A quantum dot of 19 unit cubes in three layers

Layer 1:
A B ·
C D ·
E F ·

Layer 2:
G H I
J K L
M N O

Layer 3:
· · ·
P Q ·
R S ·

Layers are stacked along z, with x to the right and y up the page. Bound the lowest eigenvalue λ of the continuum −∇² in the union of A to S, with ψ = 0 on its surface. How is the kinetic energy shared between the directions?

Bounds, including the ranges in percent, are rounded outwards (lower ones down, upper ones up). Gaps and those ranges come from the printed bounds.

Enlarging the dot lowers λ, so the enclosing 3×3×3 box gives λ ≥ π²(1/9 + 1/9 + 1/9) ≥ 3.289. The ball of the same volume 19, with a radius just under 1.6554, lies lower too (Faber–Krahn), so λ ≥ π²/1.6554² ≥ 3.601. Along a wall-to-wall chord of length ℓ, the kinetic energy is at least π²/ℓ² per unit probability. Summed over the axis-parallel chords through a point, 1/ℓ² is 1/9 + 1/9 + 1/9 = 1/3 in J, K, M and N; 1/9 + 1/9 + 1/4 = 17/36 in C, D, E, F, G and H; 1/9 + 1/4 + 1/4 = 11/18 in A, B, P, Q, R and S; 1/9 + 1/9 + 1 = 11/9 in I, L and O. So λ ≥ π²/3 ≥ 3.289.

A plane section, which costs at least its own lowest level (certified separately), can replace two of the chords. Each cube then pays for its section and for the chord normal to it.

normal | sections and their lower bounds | a cheapest cube | λ ≥
x | ACEGJMPR, BDFHKNQS 2.72; ILO 10.96 | G: 2.72 + π²/9 | 3.81
y | CDJKLPQ, EFMNORS 3.26; ABGHI 4.69 | C: 3.26 + π²/9 | 4.35
z | GHIJKLMNO 2.19; ABCDEF 3.56; PQRS 4.93 | J: 2.19 + π²/9 | 3.28

The inscribed 2×3×2 box ABCDEFGHJKMN gives λ ≤ 11π²/18 ≤ 6.032. A better trial state mixes the normalized ground states of three boxes, each extended by zero: u₁ on ABCDEFGHJKMN (2×3×2, level 6.032), u₂ on CDEFJKMNPQRS (2×2×3, level 6.032) and u₃ on GHIJKLMNO (3×3×1, level 12.07). Where they overlap, (∫uᵢuⱼ, ∫∇uᵢ·∇uⱼ) is (0.656, 3.06) for u₁u₂; (0.486, 2.27) for u₁u₃; (0.470, 1.55) for u₂u₃. These are rounded to the safe side, and ψ = 9u₁ + 10u₂ + 2u₃ has ∫ψ² ≥ 339.376 and ∫|∇ψ|² ≤ 1834.592, so λ ≤ 5.406.

Hersch's method gives each shared face its own number p, and adds p∫ψ² over that face to the energy on one side and −p∫ψ² on the other, which changes nothing in total. Each cube then separates into intervals with these Robin coefficients at their ends (∞ at walls), and λ is at least the lowest cube's level. The table gives each interval's two coefficients and its ground state, with rounded constants and coordinates measured within the cube, and adds up the exact levels, each rounded down.

cube | x ends: ground state | y | z | level ≥
A | (∞, −0.3): sin(1.35x) | (−0.6, ∞): sin(1.05(1−y)) | (∞, −0.3): sin(1.35z) | 1.82 + 1.10 + 1.82 = 4.74
B | (0.3, ∞): sin(1.74(1−x)) | (−0.6, ∞): sin(1.05(1−y)) | (∞, −0.8): sin(0.759z) | 3.03 + 1.10 + 0.57 = 4.70
C | (∞, −0.2): sin(1.43x) | (0.5, 0.6): cos(1.00y − 0.46) | (∞, −0.4): sin(1.26z) | 2.05 + 1.00 + 1.59 = 4.64
D | (0.2, ∞): sin(1.69(1−x)) | (0.5, 0.6): cos(1.00y − 0.46) | (∞, −0.7): sin(0.921z) | 2.85 + 1.00 + 0.84 = 4.69
E | (∞, −0.2): sin(1.43x) | (∞, −0.5): sin(1.17y) | (∞, −0.5): sin(1.17z) | 2.05 + 1.35 + 1.35 = 4.75
F | (0.2, ∞): sin(1.69(1−x)) | (∞, −0.5): sin(1.17y) | (∞, −0.8): sin(0.759z) | 2.85 + 1.35 + 0.57 = 4.77
G | (∞, −0.2): sin(1.43x) | (−1.1, ∞): sinh(0.553(1−y)) | (0.3, ∞): sin(1.74(1−z)) | 2.05 − 0.31 + 3.03 = 4.77
H | (0.2, 2.3): sin(1.24(1−x) + 0.49) | (−1.2, ∞): sinh(0.790(1−y)) | (0.8, ∞): sin(1.96(1−z)) | 1.53 − 0.63 + 3.83 = 4.73
I | (−2.3, ∞): sinh(2.25(1−x)) | (−1, ∞): (1−y) | (∞, ∞): sin(πz) | −5.06 + 9.86 = 4.80
J | (∞, −0.2): sin(1.43x) | (0.5, 1.1): cos(1.16y − 0.41) | (0.4, 1.1): cos(1.12z − 0.34) | 2.05 + 1.35 + 1.25 = 4.65
K | (0.2, 2.5): sin(1.26(1−x) + 0.47) | (0.4, 1.2): cos(1.14y − 0.34) | (0.7, 1.4): cos(1.31z − 0.49) | 1.58 + 1.31 + 1.71 = 4.60
L | (−2.5, ∞): sinh(2.46(1−x)) | (0.4, 1): cos(1.09y − 0.35) | (∞, ∞): sin(πz) | −6.08 + 1.19 + 9.86 = 4.97
M | (∞, −0.1): sin(1.50x) | (∞, −0.5): sin(1.17y) | (0.5, 0.6): cos(1.00z − 0.46) | 2.26 + 1.35 + 1.00 = 4.61
N | (0.1, 2.6): sin(1.22(1−x) + 0.44) | (∞, −0.4): sin(1.26y) | (0.8, 1): cos(1.25z − 0.57) | 1.47 + 1.59 + 1.55 = 4.61
O | (−2.6, ∞): sinh(2.57(1−x)) | (∞, −0.4): sin(1.26y) | (∞, ∞): sin(πz) | −6.61 + 1.59 + 9.86 = 4.84
P | (∞, −0.2): sin(1.43x) | (0.3, ∞): sin(1.74(1−y)) | (−1.1, ∞): sinh(0.553(1−z)) | 2.05 + 3.03 − 0.31 = 4.77
Q | (0.2, ∞): sin(1.69(1−x)) | (0.4, ∞): sin(1.79(1−y)) | (−1.4, ∞): sinh(1.14(1−z)) | 2.85 + 3.20 − 1.31 = 4.74
R | (∞, −0.3): sin(1.35x) | (∞, −0.3): sin(1.35y) | (−0.6, ∞): sin(1.05(1−z)) | 1.82 + 1.82 + 1.10 = 4.74
S | (0.3, ∞): sin(1.74(1−x)) | (∞, −0.4): sin(1.26y) | (−1, ∞): (1−z) | 3.03 + 1.59 = 4.62

Hence λ ≥ 4.60, set by K, which beats the planes' 4.35. Subdividing tightens this. Each row below uses the optimal p on its grid for the lower bound, and Rayleigh–Ritz with piecewise triquadratic functions for the upper one. Graded parts grow as 1:3:5 from both ends.

parts per side | numbers p | functions | lower | upper | gap/upper | time
1 | 33 | 73 | 4.68 | 4.98 | 6.0% | 10 ms
2 equal | 360 | 867 | 4.76 | 4.93 | 3.4% | 70 ms
4 equal | 3264 | 8263 | 4.832 | 4.914 | 1.7% | 1.5 s
4 graded | 3264 | 8263 | 4.852 | 4.909 | 1.2% | 1.5 s
6 graded | 11448 | 29483 | 4.876 | 4.906 | 0.61% | 19 s

Let T be the ground state's kinetic energy along one axis. Multiplying that term by t is the same as dividing lengths along the axis by √t, and the new level is at most 4.906 + (t − 1)T.

axis | t | lower | upper | hence
x | 0.64 | 4.122 | 4.165 | T ≤ 2.18
x | 1.44 | 5.699 | 5.775 | T ≥ 1.80
y | 0.64 | 4.349 | 4.400 | T ≤ 1.55
y | 1.44 | 5.429 | 5.490 | T ≥ 1.18
z | 0.64 | 4.262 | 4.317 | T ≤ 1.79
z | 1.44 | 5.485 | 5.544 | T ≥ 1.31

With 4.876 ≤ λ ≤ 4.906, T is 36% to 45% of λ along x (the best trial state has 41.1%), 24% to 32% of λ along y (the best trial state has 27.8%) and 26% to 37% of λ along z (the best trial state has 31.1%).